Two strictly correlated electrons in a power-law cloud with an exponential core

In continuous three-dimensional space, two electrons have a density ρ that is the sum of a part ∝ exp(−2r), holding 1, and a part ∝ (1 + r²/100)⁻⁵, holding 1. Pairs at distance d repel with w = 1/d. V is the least mean repulsion of any plan, a joint distribution of the two positions with density ρ.

Bounds on the repulsion are rounded outwards (lower ones down, upper ones up). Gaps come from the printed numbers.

The distance is at most r₁ + r₂, with equality on opposite sides of the centre. Its mean is therefore at most ∫rρ ≈ 1·1.5 + 1·6.791 = 8.291, and as w is falling and convex, V ≥ w(∫rρ) ≥ 0.120. Placing the second electron at −r₁ gives V ≤ ∫ρ/(4r) ≤ 0.301. Convexity also makes it best to match small radii with large ones, since swapping partners brings two distances closer together whenever one pair has both larger radii. With N(r) the mean number within r, the optimal plan has N(r₁) = t and N(r₂) = 2 − t, for t uniform in (0, 1). The two radii meet at r = 2.74.

To bound its energy, cut t into K equal slices. Since w is convex, a pair's mean repulsion in a slice is at least w at its mean distance (Jensen), and at most the chord of w there, drawn across all distances that the positions' ranges allow (w at the least, if they are unbounded). For K = 5, with the chords from unrounded radii:
t | inner radius | outer radius | mean distance | repulsion ≥ | ≤
0 to 0.2 | 0 to 0.763 | 9.30 to ∞ | 0.5236 + 12.52 | 0.0766 | 0.1076
0.2 to 0.4 | 0.763 to 1.13 | 6.96 to 9.30 | 0.9476 + 8.023 | 0.1114 | 0.1140
0.4 to 0.6 | 1.13 to 1.51 | 5.35 to 6.96 | 1.316 + 6.127 | 0.1343 | 0.1369
0.6 to 0.8 | 1.51 to 2.00 | 3.92 to 5.35 | 1.7425 + 4.6267 | 0.1570 | 0.1606
0.8 to 1 | 2.00 to 2.74 | 2.74 to 3.92 | 2.337 + 3.295 | 0.1775 | 0.1828

Averaging over the slices, with the last upper bound standing for V in gap/V:
K | V ≥ | V ≤ | gap/V | time
1 | 0.120 | 0.366 | 186% | <0.01 s
2 | 0.128 | 0.175 | 36% | <0.01 s
5 | 0.13136 | 0.14038 | 6.8% | 0.01 s
20 | 0.13220 | 0.13323 | 0.78% | 0.04 s
100 | 0.132316 | 0.132426 | 0.083% | 0.2 s
500 | 0.1323294 | 0.1323435 | 0.011% | 0.8 s

The dual certificate is the Kantorovich potential u, with u′(r) = w′(r + f), where f is the partner's radius, and u(∞) = 0. Then u(r₁) + u(r₂) − w(d) is greatest on the plan, where it equals 0.284, so V = ∫ρu − 0.284. Uncertified values:
r | N(r) | f | w(r + f) | u(r) | u(f)
0.22 | 0.010 | 18.9 | 0.052 | 0.284 | 0.053
0.41 | 0.051 | 13.6 | 0.071 | 0.283 | 0.072
0.66 | 0.149 | 10.2 | 0.092 | 0.282 | 0.095
0.95 | 0.301 | 7.96 | 0.112 | 0.279 | 0.118
1.2 | 0.439 | 6.61 | 0.128 | 0.275 | 0.137
1.5 | 0.594 | 5.39 | 0.145 | 0.269 | 0.160
1.9 | 0.765 | 4.17 | 0.165 | 0.260 | 0.189
2.3 | 0.894 | 3.31 | 0.178 | 0.248 | 0.215
3 | 1.052 | 2.509 | 0.182 | 0.225 | 0.241
4.6 | 1.297 | 1.74 | 0.158 | 0.178 | 0.264
7 | 1.604 | 1.12 | 0.123 | 0.131 | 0.276
10 | 1.840 | 0.684 | 0.094 | 0.097 | 0.282